Handy–Bessis bounds for the well 2x⁶ + 4x³ + 3x

A particle on the whole line has H = p² + V, with V = 2x⁶ + 4x³ + 3x and ħ = 2m = 1. Bound the lowest level, E₀.

Bounds, including derived ones, are rounded outwards (lower ones down, upper ones up). Widths come from the printed numbers.

The lowest state has no node, so μₜ = ∫xᵗψ dx are the moments of a positive measure. For a test function h, (H − E)h = R with
  R = −h″ + (2x⁶ + 4x³ + 3x − E)h.
At E = E₀, ∫Rψ dx = 0. Taking h = xᵗ gives
  2μₜ₊₆ + 4μₜ₊₃ + 3μₜ₊₁ − Eμₜ − t(t − 1)μₜ₋₂ = 0
With μ₀ = 1, in terms of E, μ₁, μ₂, μ₃, μ₄ and μ₅,
  μ₆ = 0.5E − 1.5μ₁ − 2μ₃
  μ₇ = 0.5Eμ₁ − 1.5μ₂ − 2μ₄
  μ₈ = 1 + 0.5Eμ₂ − 1.5μ₃ − 2μ₅
  μ₉ = −E + 6μ₁ + 4μ₃ + 0.5Eμ₃ − 1.5μ₄

Their Hankel matrix must be positive. For instance,
  μ₄μ₆ − μ₅² = 0.5Eμ₄ − 1.5μ₁μ₄ − 2μ₃μ₄ − μ₅² ≥ 0
  μ₆μ₈ − μ₇² = 0.5E − 1.5μ₁ + 0.25E²μ₂ − 2μ₃ − 0.75Eμ₃ − Eμ₅ − 0.25E²μ₁² + 0.75Eμ₁μ₂ + 2.25μ₁μ₃ + 2Eμ₁μ₄ + 3μ₁μ₅ − 2.25μ₂² − Eμ₂μ₃ − 6μ₂μ₄ + 3μ₃² + 4μ₃μ₅ − 4μ₄² ≥ 0
Where that fails, some h has R > 0, which the integral above forbids at E₀. At E = −2.3,
  h = x⁶ − 5x⁴ + 2x³ + 7x² − 2x + 7
  h″ = 30x⁴ − 60x² + 12x + 14
  R = 2x¹² − 10x¹⁰ + 8x⁹ + 14x⁸ − 21x⁷ + 24.3x⁶ + 13x⁵ − 43.5x⁴ + 53.6x³ + 70.1x² + 4.4x + 2.1
R is positive, with minimum 0.89 at x ≈ −1.03. As h > 0 too, the local energy E + R/h exceeds E, and E₀ > −2.3 (Barta).
At E = 0,
  h = x⁸ + 2x⁷ − 4x⁶ − 4x⁵ + 10x⁴ − 5x³ − 5x² + 20x − 9
  h″ = 56x⁶ + 84x⁵ − 120x⁴ − 80x³ + 120x² − 30x − 10
  R = 2x¹⁴ + 4x¹³ − 8x¹² − 4x¹¹ + 28x¹⁰ − 23x⁹ − 20x⁸ + 68x⁷ − 106x⁶ − 74x⁵ + 185x⁴ + 29x³ − 60x² + 3x + 10
R is positive, with minimum 1.5 at x ≈ −1.49. Here h changes sign at x ≈ −1.78 and 0.529. Kept only where h < 0, so that hR < 0, the test function is a trial state of energy below E, so E₀ < 0.
The table has the best bounds found as more moments are used, each with an exactly checked h. Diagonalization guides the search for E. The interval's width is relative to the first excitation energy, E₁ − E₀ ≈ 5.00.

moments up to | matrix size | E₀ | width | seconds
x⁶ | 4 | ≥ −5.2 | — | 0.01
x⁸ | 5 | ≥ −5.2 | — | 0.01
x¹⁰ | 6 | ≥ −3.5 | — | 0.02
x¹² | 7 | [−1.9, 1.2] | 0.62 | 0.02
x¹⁴ | 8 | [−1.9, −0.3] | 0.32 | 0.03
x¹⁶ | 9 | [−1.40, −0.63] | 0.15 | 0.03
x²⁰ | 11 | [−1.09, −0.93] | 0.032 | 0.04
x²⁴ | 13 | [−1.000, −0.973] | 0.0054 | 0.06
x²⁸ | 15 | [−0.9950, −0.9906] | 8.8×10⁻⁴ | 0.1
x³² | 17 | [−0.99268, −0.99198] | 1.4×10⁻⁴ | 0.1
x⁴⁰ | 21 | [−0.992264, −0.992247] | 3.4×10⁻⁶ | 0.3

Any positive factor may multiply both the measure and the test function, which changes the recursion. With moments up to x²⁰, and factors scaled to the diagonalized state's size:

factor | E₀ | width
exp(−0.15x²) | [−1.06, −0.92] | 0.028
exp(−0.4x²) | [−1.019, −0.92] | 0.020
exp(−x²) | [−1.030, −0.971] | 0.012
exp(−0.06x⁴) | [−1.017, −0.962] | 0.011
exp(−0.16x⁴) | [−0.9936, −0.986] | 0.0015
exp(−0.4x⁴) | ≤ −0.981 | —

With the factor exp(−0.16x⁴),
  R = −h″ + 1.28x³h′ + (1.5904x⁶ + 4x³ + 1.92x² + 3x − E)h
  1.5904μₜ₊₆ + 4μₜ₊₃ + 0.64(2t + 3)μₜ₊₂ + 3μₜ₊₁ − Eμₜ − t(t − 1)μₜ₋₂ = 0
At E = −1.1,
  h = x⁸ − x⁷ − 3x⁶ + 6x⁵ − 6x⁴ + 6x³ + 17.5x² − 49x + 34.5
  h′ = 8x⁷ − 7x⁶ − 18x⁵ + 30x⁴ − 24x³ + 18x² + 35x − 49
  h″ = 56x⁶ − 42x⁵ − 90x⁴ + 120x³ − 72x² + 36x + 35
  R = 1.5904x¹⁴ − 1.5904x¹³ − 4.7712x¹² + 13.5424x¹¹ − 1.3824x¹⁰ − 10.3376x⁹ + 21.132x⁸ − 62.1096x⁷ − 4.6712x⁶ + 135.16x⁵ − 16.2x⁴ − 79.7x³ + 10.49x² + 13.6x + 2.95
R is positive, with minimum 0.56 at x ≈ −1.01. Also h > 0, so E₀ > −1.1.
At E = −0.3,
  h = x⁴ − 2x³ − x² + 6x − 4
  h′ = 4x³ − 6x² − 2x + 6
  h″ = 12x² − 12x − 2
  R = 1.5904x¹⁰ − 3.1808x⁹ − 1.5904x⁸ + 13.5424x⁷ − 7.3216x⁶ − 12.52x⁵ + 13.82x⁴ − 0.4x³ − 1.98x² + 1.8x + 0.8
R is positive, with minimum 0.20 at x ≈ −0.356. Here h changes sign at x ≈ −1.66 and 1.00, so E₀ < −0.3.

moments up to | E₀ with this factor | width | seconds
x⁶ | ≥ −3.6 | — | 0.01
x⁸ | [−2.9, 6.7] | 1.9 | 0.02
x¹⁰ | [−2.4, −0.52] | 0.38 | 0.02
x¹² | [−1.31, −0.52] | 0.16 | 0.02
x¹⁴ | [−1.08, −0.77] | 0.062 | 0.03
x¹⁶ | [−1.07, −0.971] | 0.020 | 0.04
x²⁰ | [−0.9936, −0.986] | 0.0015 | 0.05
x²⁴ | [−0.99275, −0.99208] | 1.3×10⁻⁴ | 0.08
x²⁸ | [−0.992271, −0.992229] | 8.4×10⁻⁶ | 0.1
x³² | [−0.9922541, −0.9922508] | 6.6×10⁻⁷ | 0.2
x⁴⁰ | [−0.99225264, −0.99225262] | 4.0×10⁻⁹ | 0.3

Perturbation theory about the oscillator 4x², whose lowest state is exp(−x²), multiplies that state by 1 + h₁ + h₂ + …, with
  h₁ = (−240x + 51x² − 64x³ − 30x⁴ − 16x⁶)/192
  h₂ = (594720x + 3580605x² + 110880x³ + 1611015x⁴ + 791616x⁵ + 244580x⁶ + 495360x⁷ + 70140x⁸ + 71680x⁹ + 49728x¹⁰ + 8960x¹²)/2580480
Its partial sums, of the terms as rounded, compare with the best bounds on E₀ as follows.

order | energy term | sum | (sum − nearer bound)/(E₁ − E₀)
0 and 1 | 47/32 ≈ 1.469 | 1.469 | 0.49
2 | −11367/4096 ≈ −2.775 | −1.306 | −0.063
3 | ≈ 5.893 | 4.587 | 1.1
4 | ≈ −63.289 | −58.702 | −12

Let E* be the lowest level for V = 2x⁶ + 2x³ + 3x. With test functions exp(−0.16x⁴) h,
  R = −h″ + 1.28x³h′ + (1.5904x⁶ + 2x³ + 1.92x² + 3x − E)h
  1.5904μₜ₊₆ + 2μₜ₊₃ + 0.64(2t + 3)μₜ₊₂ + 3μₜ₊₁ − Eμₜ − t(t − 1)μₜ₋₂ = 0
  μ₆ = (625E − 1875μ₁ − 1200μ₂ − 1250μ₃)/994
  μ₇ = (625Eμ₁ − 1875μ₂ − 2000μ₃ − 1250μ₄)/994
  μ₈ = (1250 + 625Eμ₂ − 1875μ₃ − 2800μ₄ − 1250μ₅)/994
At E = 0,
  h = x⁶ − x⁵ − 4.4x⁴ + 10x³ − 0.1x² − 21.7x + 20
  h′ = 6x⁵ − 5x⁴ − 17.6x³ + 30x² − 0.2x − 21.7
  h″ = 30x⁴ − 20x³ − 52.8x² + 60x − 0.2
  R = 1.5904x¹² − 1.5904x¹¹ − 6.99776x¹⁰ + 17.904x⁹ + 7.44096x⁸ − 48.63168x⁷ + 17.832x⁶ + 44.2x⁵ − 43.848x⁴ − 9.74x³ + 26.1x² + 0.2
R is positive, with minimum 0.16 at x ≈ −1.02. Also h > 0, so E* > 0.
At E = 0.5,
  h = x⁶ + 10x⁵ + 10x⁴ − 100x³ + 40x² + 190x − 165
  h′ = 6x⁵ + 50x⁴ + 40x³ − 300x² + 80x + 190
  h″ = 30x⁴ + 200x³ + 120x² − 600x + 80
  R = 1.5904x¹² + 15.904x¹¹ + 15.904x¹⁰ − 157.04x⁹ + 93.216x⁸ + 408.376x⁷ − 362.516x⁶ − 471x⁵ + 224.2x⁴ + 248x³ + 113.2x² + 10x + 2.5
R is positive, with minimum 2.3 at x ≈ −0.0526. Here h changes sign at x ≈ −1.57 and 1.29, so E* < 0.5.
Moments up to x⁴⁰ put E* in [0.12448367, 0.12448369], and E* − E₀ in [1.11673629, 1.11673633].